Four bosons in a row of four wells, in one dimension

Four bosons (ħ = m = 1) move in the continuum on the whole line, in the potential v(x) = −4/cosh²(x + 3) − 4.5/cosh²(x + 1) − 5/cosh²(x − 1) − 4/cosh²(x − 3). They have the Rydberg-dressed repulsion w(r) = 2/[1 + (r/2)⁶]. E is the lowest level, and E′ the second level.

Bounds, including those on v and orbital energies, are rounded outwards (lower ones down, upper ones up). Gaps come from the printed numbers.

Cutting the line at ±9 with Neumann conditions can only lower E, and v ≥ −0.001 outside. With one, two, three or four particles out there, their repulsion dropped and the rest bounded as below, the energy is at least −10.850 − 0.001 = −10.851, −8.231 − 2 × 0.001 = −8.233, −4.655 − 3 × 0.001 = −4.658 or −4 × 0.001 = −0.004. So a lower bound for |x| < 9 holds on the whole line, up to −10.851.

Inside the cuts, orbitals 1 to 5 have energies of at least −4.655, −4.143, −3.495, −3.245, −2.455. Dropping w gives E ≥ −4 × 4.655 = −18.620.

A preliminary trial state gives E ≤ −12.65. Bazley's inequality w ≥ P[P(w + c)⁻¹P]⁻¹P − c holds for any projection P and shift c > 0. If P keeps the orbital products with energy under the cutoff −12.65 + 6c, all others stay at or above −12.65, and a finite matrix gives the bound. Projected singly, the pairs in the orbitals (1,1,1,1), even or odd under exchange, would trade means for harmonic means:
pair | number | ⟨w⟩ | 1/⟨1/(w + 0.15)⟩ − 0.15
(1,1) even | 6 | 1.727 | 1.303
First order is about −18.620 + 6 × 1.727 ≈ −8.258. The cutoff −11.75 keeps 167 states and gives −12.785. The best trial state's main configurations in the first eight orbitals have these uncertified weights.
orbitals | energy | in that matrix's lowest state | in the best trial state
(1,1,3,3) | −2 × 4.655 − 2 × 3.495 = −16.300 | 0.1736 | 0.1814
(1,1,1,3) | −3 × 4.655 − 3.495 = −17.460 | 0.1163 | 0.1277
(1,1,2,3) | −2 × 4.655 − 4.143 − 3.495 = −16.948 | 0.0888 | 0.0941
(1,1,4,4) | −2 × 4.655 − 2 × 3.245 = −15.800 | 0.0895 | 0.0792
(1,2,2,4) | −4.655 − 2 × 4.143 − 3.245 = −16.186 | 0.0730 | 0.0724
(1,1,1,4) | −3 × 4.655 − 3.245 = −17.210 | 0.0384 | 0.0429
(1,1,3,5) | −2 × 4.655 − 3.495 − 2.455 = −15.260 | 0.0433 | 0.0417
all others | – | 0.3771 | 0.3606

Rayleigh–Ritz with walls at ±9 gives upper bounds, and gaps are relative to w's effect, 5.93.
c | cutoff | Neumann states | lower | upper | gap | time
0.15 | −11.75 | 167 | −12.79 | −12.67 | 2.0% | 0.12 s
0.5 | −9.65 | 417 | −12.709 | −12.686 | 0.39% | 0.25 s
1 | −6.65 | 1189 | −12.6936 | −12.6897 | 0.066% | 1.4 s
So −12.6936 ≤ E ≤ −12.6897. The trial state has ⟨Σw⟩ ≈ 3.66 and largest natural occupations 2.539, 0.930, 0.378, 0.140, with 1.00, 0.91, 1.18 and 0.91 particles nearest to x = −3, −1, 1 and 3.

The same method encloses the other states.
state | bound without w (inside the cuts) | main orbitals and weight | lower | upper | minus E
second level | −18.108 | (1,1,2,4), 23% | −12.1408 | −12.1375 | [0.5489, 0.5561]
third level | −17.596 | (1,2,3,3), 15% | −11.7946 | −11.7903 | [0.8951, 0.9033]

Other repulsions give:
w | E | E′ − E
0.2/[1 + (r/2)⁶] | [−17.62500, −17.62495] | [0.46447, 0.46481]
0.5/[1 + (r/2)⁶] | [−16.36820, −16.36737] | [0.46303, 0.46468]
1/[1 + (r/2)⁶] | [−14.8334, −14.8318] | [0.4669, 0.4702]
3/[1 + (r/2)⁶] | [−11.074, −11.019] | [0.616, 0.701]